H₅⁴⁺ as a twisted bow tie: a two-sided bound from Temple's inequality, with the next level bounded by Sturmians

An electron moves around these fixed nuclei, with positions (x, y, z) in bohr:
  1: charge 1 at (0, 0, 0)
  2: charge 1 at (0.32, 0, 0.696)
  3: charge 1 at (−0.32, 0, 0.696)
  4: charge 1 at (0, 0.32, −0.696)
  5: charge 1 at (0, −0.32, −0.696)
E is the ground-state energy. In atomic units, without the constant repulsion between the nuclei, H = −∇²/2 + V, where V is the sum over the nuclei of −(charge)/(distance from the nucleus). Write Δ for ∇².
A variational calculation with many Gaussians gives E ≈ −4.9051 (computed). It guides the search, but the proof does not rely on it. The task is to bound E from both sides, without a basis set. Proved bounds are rounded outwards at each step, and the window comes from the printed bounds.

Let E₁ be the next level among states that are even in x and y, as the lowest one is. On these states (H − E)(H − E₁) ≥ 0, as no level lies between. For a trial state with mean ⟨H⟩ < E₁ and variance σ² = ⟨H²⟩ − ⟨H⟩², that gives
  ⟨H⟩ − σ²/(E₁ − ⟨H⟩) ≤ E ≤ ⟨H⟩ (Temple's inequality).
E₁ may be replaced by a proved lower bound that is still above ⟨H⟩, but not by a variational estimate, which is too high. So first bound E₁ from below.

Let T = (k² − ∇²)/2. By the Birman–Schwinger principle, H has as many levels below −k²/2 as −kT⁻¹V has eigenvalues above k. For one nucleus of charge Z, that operator's eigenvalues are Z/n, and its eigenfunctions are the Sturmians of shell n, which are hydrogen-like orbitals that all have the exponent k. Keep the shells n ≤ N on each nucleus, and raise its other eigenvalues to Z/(N + 1). In the inner product ⟨f|T|g⟩, that gives
  −kT⁻¹V ≤ C + F,
where the number C is the sum of Z/(N + 1) over the nuclei, and F is the sum of Z(1/n − 1/(N + 1)) times the projection on each shell that is kept. F has finite rank, so its eigenvalues are those of a small matrix of the Sturmians' overlaps. These are polynomials times exponentials, such as (1 + kR) exp(−kR) for two 1s Sturmians a distance R apart. If C plus F's second largest eigenvalue on these states is at most k, then E₁ ≥ −k²/2. Each step tries one more shell on each group of nuclei, up to N = 3, and keeps the best if it gains enough. Here are the smallest such k, rounded up, as shells are added, where N is listed for the groups of nuclei {1} and {2, 3, 4, 5}:
  N | size of the matrix | C | k | F's two largest eigenvalues | −k²/2, rounded down
  1, 1 | 3 | 2.500 | 3.15 | 0.960, 0.645 | −4.97
  2, 1 | 5 | 2.333 | 3.1 | 1.107, 0.760 | −4.81
  1, 2 | 9 | 1.833 | 2.76 | 1.536, 0.926 | −3.81 (kept)
  2, 2 | 11 | 1.667 | 2.72 | 1.705, 1.051 | −3.70
  1, 3 | 21 | 1.500 | 2.67 | 1.877, 1.160 | −3.57 (kept)
  2, 3 | 23 | 1.333 | 2.63 | 2.053, 1.296 | −3.46 (kept)
One more step, not shown, raises the bound by less than 5% of its distance from the computed E, so it is not kept. At k = 2.63, the condition was verified in interval arithmetic, which proves E₁ ≥ −3.46.

Terms that are alike share a coefficient, and are written as sums:
  Σ is over all the nuclei
  Σ_A is over nucleus 1
  Σ_B is over nuclei 2, 3, 4 and 5
  Σ_K is over the pairs (2, 3) and (4, 5), 0.64 apart
  Σ_L is over the pairs (1, 2), (1, 3), (1, 4) and (1, 5), 0.77 apart
  Σ_T is over the triples (1, 2, 3) and (1, 4, 5)
Inside a sum, a, b and d are the electron's distances from the first, second and third nucleus. So |∇a| = 1 and Δa = 2/a, and c = ∇a·∇b is the cosine of the angle between the directions to the two nuclei. Also r² = x² + y² + z².

Now take ψ = P, with P a combination of Slater-like functions, so that Hψ = VP − ΔP/2. The variance is the mean square of Hψ/ψ − ⟨H⟩, the deviation of the local energy. The tables of regions show where that is large, but do not steer the search. Each round scans a fixed list of functions, with exponents and constants sized from the variational calculation, skipping any that are nearly combinations of those in use. Of the candidates that do not raise ⟨H⟩ too far, it keeps the one that gives the least σ². The others shown are sampled afterwards, favouring a low σ² or ⟨H⟩ but leaving out near-ties with the one kept. These rounds are only computed, and the last state is then treated rigorously.

Using the computed E, draw an exponent at random near 0.9√(−2E), and round it. Start with equal orbitals on all the nuclei, P = Σ(exp(−2.8a)).
Then ⟨H⟩ ≈ −4.69 and σ² ≈ 5.8. Temple's correction is about 5.8/1.2 ≈ 4.8.

Round 1. The variance comes from these regions:
  region | probability | share of σ² | mean deviation there
  within 0.2 of nucleus 1 | 2% | 11% | 3
  within 0.2 of nucleus 2, 3, 4 or 5 | 7% | 74% | 5
  in between | 86% | 15% | −0.5
  over 1 from every nucleus | 5% | under 0.5% | −0.36
Some of the candidates have these Laplacians:
  f = exp(−2.8√(1 + r²)), Δf = (7.84r²/(1 + r²) + 2.8r²/((1 + r²)√(1 + r²)) − 8.4/√(1 + r²)) exp(−2.8√(1 + r²)).
  f = Σ_L((b − a) exp(−2.8b)), Δf = Σ_L((−2/a + 2/b − 11.2 + 5.6a/b − 7.84a + 7.84b + 5.6c) exp(−2.8b)).
  f = exp(−2.8√(0.5 + r²)), Δf = (7.84r²/(0.5 + r²) + 2.8r²/((0.5 + r²)√(0.5 + r²)) − 8.4/√(0.5 + r²)) exp(−2.8√(0.5 + r²)).
  f = Σ_B(exp(−2.8a)/(2 + a)), Δf = Σ_B((−5.6/(a(2 + a)) + 7.84/(2 + a) − 2/(a(2 + a)²) + 5.6/(2 + a)² + 2/(2 + a)³) exp(−2.8a)).
With the coefficients that minimize σ² for each of the 84 candidates, the results include:
  function | its coefficient | ⟨H⟩ | σ²
  exp(−2.8√(1 + r²)) | 29 | −4.866 | 0.339
  Σ_T(exp(−0.94a − 0.94b − 0.94d)) | 29 | −4.879 | 0.239
  Σ_L((b − a) exp(−2.8b)) | 0.63 | −4.877 | 1.15
  exp(−2.8√(0.5 + r²)) | 15 | −4.889 | 0.286
  Σ_B(exp(−2.8a)/(2 + a)) | −1.1 | −4.826 | 3.03
Keep Σ_T(exp(−0.94a − 0.94b − 0.94d)). Rounded, P = Σ(exp(−2.8a)) + 30 Σ_T(exp(−0.94a − 0.94b − 0.94d)).
Then ⟨H⟩ ≈ −4.88 and σ² ≈ 0.24. Temple's correction is about 0.24/1.4 ≈ 0.17.

Round 2. The variance comes from these regions:
  region | probability | share of σ² | mean deviation there
  within 0.2 of nucleus 1 | 3% | 1% | −0.05
  within 0.2 of nucleus 2, 3, 4 or 5 | 5% | 12% | 0.6
  in between | 87% | 86% | −0.02
  over 1 from every nucleus | 5% | 1% | −0.16
Some of the candidates have these Laplacians:
  f = Σ_L(exp(−2.24a − 0.56b)), Δf = Σ_L((−4.48/a − 1.12/b + 0.3136(17 + 8c)) exp(−2.24a − 0.56b)).
  f = Σ_K((a² − b²) exp(−10a) + (b² − a²) exp(−10b)), Δf = Σ_K((−60a + 20b²/a + 100a² − 100b² + 40bc) exp(−10a) + (20a²/b − 60b − 100a² + 40ac + 100b²) exp(−10b)).
  f = Σ_L(exp(−2.8b)/(0.5 + a)), Δf = Σ_L((−5.6/(b(0.5 + a)) + 7.84/(0.5 + a) − 2/(a(0.5 + a)²) + 5.6c/(0.5 + a)² + 2/(0.5 + a)³) exp(−2.8b)).
With the coefficients that minimize σ² for each of the 83 candidates, the results include:
  function | its coefficient | ⟨H⟩ | σ²
  Σ_L(exp(−2.24a − 0.56b)) | 0.54 | −4.8836 | 0.220
  Σ_T((a + b + d) exp(−0.94a − 0.94b − 0.94d)) | 2.1 | −4.8847 | 0.0933
  exp(−2.8√(0.5 + r²)) | 14 | −4.9041 | 0.0365
  Σ_K((a² − b²) exp(−10a) + (b² − a²) exp(−10b)) | no gain (meaning under about 1%)
  Σ_L(exp(−2.8b)/(0.5 + a)) | −1.0 | −4.8881 | 0.120
Keep exp(−2.8√(0.5 + r²)). Rounded, P = Σ(exp(−2.8a)) + 7 Σ_T(exp(−0.94a − 0.94b − 0.94d)) + 14 exp(−2.8√(0.5 + r²)).
Then ⟨H⟩ ≈ −4.904 and σ² ≈ 0.037. Temple's correction is about 0.037/1.4 ≈ 0.026.

Round 3. The variance comes from these regions:
  region | probability | share of σ² | mean deviation there
  within 0.2 of nucleus 1 | 3% | 39% | −0.4
  within 0.2 of nucleus 2, 3, 4 or 5 | 4% | 27% | 0.23
  in between | 87% | 33% | within ±0.005
  over 1 from every nucleus | 6% | 1% | 0.04
Some of the candidates have these Laplacians:
  f = Σ_L(exp(−5a − 5b)), Δf = Σ_L((−10/a − 10/b + 50 + 50c) exp(−5a − 5b)).
  f = Σ_K((a + b)² exp(−1.4a − 1.4b)), Δf = Σ_K((4(a + b)/a − 2.8(a + b)²/a + 4(a + b)/b − 2.8(a + b)²/b + 4(1 + c) − 11.2(1 + c)(a + b) + 3.92(1 + c)(a + b)²) exp(−1.4a − 1.4b)).
  f = Σ_A(a exp(−10a)), Δf = Σ_A((2/a − 40 + 100a) exp(−10a)).
  f = Σ_B(exp(−2.8a)/(0.5 + a)), Δf = Σ_B((−5.6/(a(0.5 + a)) + 7.84/(0.5 + a) − 2/(a(0.5 + a)²) + 5.6/(0.5 + a)² + 2/(0.5 + a)³) exp(−2.8a)).
  f = Σ_A(a² exp(−10a)), Δf = Σ_A((6 − 60a + 100a²) exp(−10a)).
With the coefficients that minimize σ² for each of the 82 candidates, the results include:
  function | its coefficient | ⟨H⟩ | σ²
  Σ_L(exp(−5a − 5b)) | 1.6 | −4.9040 | 0.0327
  Σ_L((b − a) exp(−2.8b)) | 0.32 | −4.9039 | 0.0123
  Σ_K((a + b)² exp(−1.4a − 1.4b)) | 0.10 | −4.9034 | 0.0342
  Σ_A(a exp(−10a)) | −0.79 | −4.9041 | 0.0336
  Σ_B(exp(−2.8a)/(0.5 + a)) | −0.12 | −4.9044 | 0.00985
  Σ_A(a² exp(−10a)) | −15 | −4.9044 | 0.0235
Keep Σ_B(exp(−2.8a)/(0.5 + a)). Rounded, P = Σ(exp(−2.8a)) + 4 Σ_T(exp(−0.94a − 0.94b − 0.94d)) + 9.4 exp(−2.8√(0.5 + r²)) − 0.12 Σ_B(exp(−2.8a)/(0.5 + a)).
Then ⟨H⟩ ≈ −4.9043 and σ² ≈ 0.010. Temple's correction is about 0.010/1.4 ≈ 0.0071.

Round 4. The variance comes from these regions:
  region | probability | share of σ² | mean deviation there
  within 0.2 of nucleus 1 | 3% | 3% | −0.02
  within 0.2 of nucleus 2, 3, 4 or 5 | 4% | 16% | 0.06
  in between | 87% | 74% | −0.01
  over 1 from every nucleus | 6% | 7% | 0.06
Some of the candidates have these Laplacians:
  f = Σ_L(ab exp(−5a − 5b)), Δf = Σ_L((2a/b + 2b/a − 10a(2 + c) − 10b(2 + c) + 2c + 50ab(1 + c)) exp(−5a − 5b)).
  f = Σ_L((b² − a²) exp(−4b)), Δf = Σ_L((8a²/b − 24b − 16a² + 16ac + 16b²) exp(−4b)).
  f = Σ_L(a² exp(−2.8b)), Δf = Σ_L((6 − 5.6a²/b + 7.84a² − 11.2ac) exp(−2.8b)).
  f = Σ_A(exp(−2.8a)), Δf = Σ_A((7.84 − 5.6/a) exp(−2.8a)).
  f = Σ_B(a exp(−10a)), Δf = Σ_B((2/a − 40 + 100a) exp(−10a)).
With the coefficients that minimize σ² for each of the 81 candidates, the results include:
  function | its coefficient | ⟨H⟩ | σ²
  Σ_L(ab exp(−5a − 5b)) | −5.4 | −4.9045 | 0.00823
  Σ_L((b² − a²) exp(−4b)) | 0.16 | −4.9046 | 0.00609
  Σ_L((b − a) exp(−2.8b)) | 0.15 | −4.9045 | 0.00783
  Σ_L(a² exp(−2.8b)) | −0.060 | −4.9046 | 0.00790
  Σ_A(exp(−2.8a)) | no gain
  Σ_B(a exp(−10a)) | −0.13 | −4.9043 | 0.00927
Keep Σ_L((b² − a²) exp(−4b)). Rounded, P = Σ(exp(−2.8a)) + 3 Σ_T(exp(−0.94a − 0.94b − 0.94d)) + 8.7 exp(−2.8√(0.5 + r²)) − 0.086 Σ_B(exp(−2.8a)/(0.5 + a)) + 0.16 Σ_L((b² − a²) exp(−4b)).
Then ⟨H⟩ ≈ −4.9046 and σ² ≈ 0.0061. Temple's correction is about 0.0061/1.4 ≈ 0.0044.

Round 5. The variance comes from these regions:
  region | probability | share of σ² | mean deviation there
  within 0.2 of nucleus 1 | 3% | 2% | 0.04
  within 0.2 of nucleus 2, 3, 4 or 5 | 4% | 9% | 0.06
  in between | 87% | 76% | −0.01
  over 1 from every nucleus | 6% | 13% | 0.07
Some of the candidates have these Laplacians:
  f = Σ_B(a exp(−4a)), Δf = Σ_B((2/a − 16 + 16a) exp(−4a)).
  f = z² exp(−4√(0.5 + r²)), Δf = (2 + 16r²z²/(0.5 + r²) + 4r²z²/((0.5 + r²)√(0.5 + r²)) − 28z²/√(0.5 + r²)) exp(−4√(0.5 + r²)).
  f = Σ_L(exp(−2.8a)/(0.5 + b)), Δf = Σ_L((−5.6/(a(0.5 + b)) + 7.84/(0.5 + b) − 2/(b(0.5 + b)²) + 5.6c/(0.5 + b)² + 2/(0.5 + b)³) exp(−2.8a)).
  f = Σ_A(a exp(−4a)), Δf = Σ_A((2/a − 16 + 16a) exp(−4a)).
With the coefficients that minimize σ² for each of the 80 candidates, the results include:
  function | its coefficient | ⟨H⟩ | σ²
  Σ_B(a exp(−4a)) | 0.26 | −4.90475 | 0.00446
  z² exp(−4√(0.5 + r²)) | 6.1 | −4.90454 | 0.00412
  Σ_L(exp(−2.8a)/(0.5 + b)) | −0.030 | −4.90465 | 0.00502
  Σ_A(a exp(−4a)) | no gain
Keep z² exp(−4√(0.5 + r²)). Rounded, P = Σ(exp(−2.8a)) + 2.2 Σ_T(exp(−0.94a − 0.94b − 0.94d)) + 8.8 exp(−2.8√(0.5 + r²)) − 0.07 Σ_B(exp(−2.8a)/(0.5 + a)) + 0.2 Σ_L((b² − a²) exp(−4b)) + 6z² exp(−4√(0.5 + r²)).
Then ⟨H⟩ ≈ −4.9046 and σ² ≈ 0.0042. Temple's correction is about 0.0042/1.4 ≈ 0.0030.
One more round still finds a gain, but only five rounds were planned, so stop here.

For the last state kept, integration with interval arithmetic on boxes, with separate bounds at the nuclei and far away, gives −4.90481 ≤ ⟨H⟩ ≤ −4.90430 and σ² ≤ 0.00427. Temple's correction is at most 0.00427/1.44 ≤ 0.00297, which proves −4.90778 ≤ E ≤ −4.90430, a window of 0.0035.